A spin-1 Coulomb problem with Weyl spin–orbit coupling

In effective atomic units, H = ½p² + 0.2S·p − 1/r, with spin-1 matrices S. Enclose E, the lowest level with total angular momentum J = 3, in the 3D continuum.

Bounds are rounded outwards (lower ones down, upper ones up), and each ε up to which W ≥ 0 is proved is rounded down. Gaps and percentages come from the printed numbers.

Without the attraction, H₀ has the lowest band ½p² − √((0.2p_x)² + (0.2p_y)² + (0.2p_z)²). Its minimum is at |p| = 0.2, where the energy is E₀ = −0.2²/2 = −0.02.

Absorbing the coupling into a matrix gauge field costs at most (0.04 + 0.04)/2, so the diamagnetic inequality gives E ≥ −0.5 − 0.04 = −0.54. Giving 0.31p² to the attraction puts its lowest level in this sector, n = 3, at −(1/18)/0.62. Then the band of H₀ − 0.31p² starts at −0.2²/0.76 = −1/19. Together, E ≥ −0.14224. From above, the trial function r² e^(−λr) with nℓ = 3d has ⟨H⟩ = 0.5λ² − (1/3)λ, and λ = 0.33 gives E ≤ −0.05555.

To prove E ≥ ε, show that H − ε has no negative eigenvalue. For a share t of the kinetic energy, write H − ε = [t(p² + λ²)/2 − 1/r] + W. The bracket is diagonal in the Sturmians, which are Coulomb functions with the common exponent λ and ⟨1/r⟩ = 1, here times i^ℓ. Its entries are tλn − 1, with n = radial nodes + ℓ + 1, so only the first few are negative. If W ≥ 0, then W ≥ WP(PWP)⁻¹PW for any projector P (Aronszajn), and with P on a few Sturmians that leaves a finite matrix. For one function φ, with w = ⟨s, Wφ⟩ on each Sturmian s, the determinant changes sign, so that one negative eigenvalue is lifted, if ⟨φ, Wφ⟩ + Σw²/(tλn − 1) < 0. Sturmians left out of a table have w = 0.

Take t = 0.57, λ = 0.5 and ε = −0.1178. Then the band of H₀ − 0.285p² starts at −0.2²/0.86 = −2/43. That is at least ε + tλ²/2 = −0.04655, so W ≥ 0. For the single Sturmian φ with nℓ = 3d,
  Wφ = [0.645/r − 0.0072 + 0.2S·p]φ.
The table has each operator's element between s and φ at λ = 1. By scaling, w is their sum with the weights −0.0072/0.5 = −0.0144 and 0.2, plus 0.645 for s = φ.
s (nℓ) | overlap | S·p | w | tλn − 1 | w²/(tλn − 1)
3d | 3 | 0 | 0.6018 | −0.145 | −2.498
4d | −√6/2 | 0 | 0.01764 | 0.14 | 0.0022
4f | 0 | −√6 | −0.4899 | 0.14 | 1.714
The last column and ⟨φ, Wφ⟩ = 0.6018 add up to −0.18 < 0. That lifts the bracket's only negative entry, so E ≥ −0.1178.

A mixture φ = Σ c·s does better, at t = 0.53, λ = 0.5 and ε = −0.1115. Then the band of H₀ − 0.265p² starts at −0.2²/0.94 = −2/47. That covers ε + tλ²/2 = −0.04525. With ⟨X⟩ for ⟨s, Xφ⟩ at λ = 0.5,
  w = ⟨s, Wφ⟩ = 0.235·n·c − 0.0135⟨1⟩ + 0.2⟨S·p⟩.
s (nℓ) | c | ⟨1⟩ | ⟨S·p⟩ | w | tλn − 1 | w²/(tλn − 1)
3d | 4 | 24.000 | −4.8990 | 1.5162 | −0.205 | −11.214
4d | 0 | −9.7980 | 0 | 0.13227 | 0.06 | 0.29159
4f | 2 | 16.000 | −9.7980 | −0.29560 | 0.06 | 1.4563
5d | 0 | 0 | 1.0690 | 0.21380 | 0.325 | 0.14065
5f | 0 | −5.6569 | 0 | 0.076368 | 0.325 | 0.0179
5g | 0 | 0 | −5.5549 | −1.1110 | 0.325 | 3.7979
Here Σ cw = 5.474 and the last column sums to −5.510. Their total is negative, so E ≥ −0.1115.

Now P takes all Sturmians with n ≤ N. The upper bound is Rayleigh–Ritz's in the same shells, with its own λ, and both are checked in interval arithmetic.
N | functions | λ | t | lower | upper | gap/binding | seconds, given λ
3 | 1 | 0.5 | 0.57 | −0.1178 | −0.055 | 0.71 | 0.007
4 | 3 | 0.45 | 0.595 | −0.1098 | −0.096 | 0.16 | 0.009
5 | 6 | 0.45 | 0.587 | −0.10806 | −0.10756 | 0.0057 | 0.009
7 | 12 | 0.45 | 0.587 | −0.1079121 | −0.1079073 | 5.5e-5 | 0.01
9 | 18 | 0.45 | 0.587 | −0.107910921 | −0.107910887 | 3.9e-7 | 0.01
The binding energy obeys 0.087910887 ≤ E₀ − E ≤ 0.087910921, and relative gaps use its lower end. The earlier lower bounds fall short of the best upper one by 492% (diamagnetic inequality), 39% (shared kinetic energy), 11% (one-function projection) and 4.1% (mixture).

Perturbation theory from −1/18 adds −0.08 (ℓ = 3) at second order. Its total, −0.1356, is below the best lower bound by 31% of the binding energy.

At N = 7 and λ = 0.45, a small t leaves more Sturmians with tλn < 1, and a large t makes W ≥ 0 fail sooner:
t | 1/(tλ) | W ≥ 0 is proved up to ε = | lower
0.06 | 37.0 | −0.02736 | none found
0.1 | 22.2 | −0.03235 | none found
0.3 | 7.41 | −0.05895 | −0.10802
0.587 | 3.79 | −0.10786 | −0.1079121
0.79 | 2.81 | −0.17523 | −0.1753

The best Ritz function's moments (uncertified), with the first trial's in brackets, are ⟨1/r⟩ ≈ 0.132 (0.110), ⟨r⟩ ≈ 8.65 (10.6) and ⟨S·p⟩ ≈ −0.418 (0). The weights of ℓ = 2, 3 and 4 are 0.48826, 0.41775 and 0.09399.

Other levels, bounded the same way:
sector | level | lower | upper | level − E ≥ | ≤
J = 1 | 1 | −0.539244 | −0.539243 | −0.431334 | −0.431332
J = 2 | 1 | −0.175831 | −0.175829 | −0.067921 | −0.067918

The sector's lowest level of H + gS·p is concave in g, and its slope is the mean ⟨S·p⟩. So the chords between lower bounds at ±g and E ≤ −0.107910887 enclose that mean.
g | lower at g | lower at −g | mean ≥ | ≤
0.06 | −0.134890618 | −0.084907212 | −0.450 | −0.383
0.006 | −0.110437119 | −0.105424101 | −0.4211 | −0.4144
0.0006 | −0.108161779 | −0.107660463 | −0.41816 | −0.41737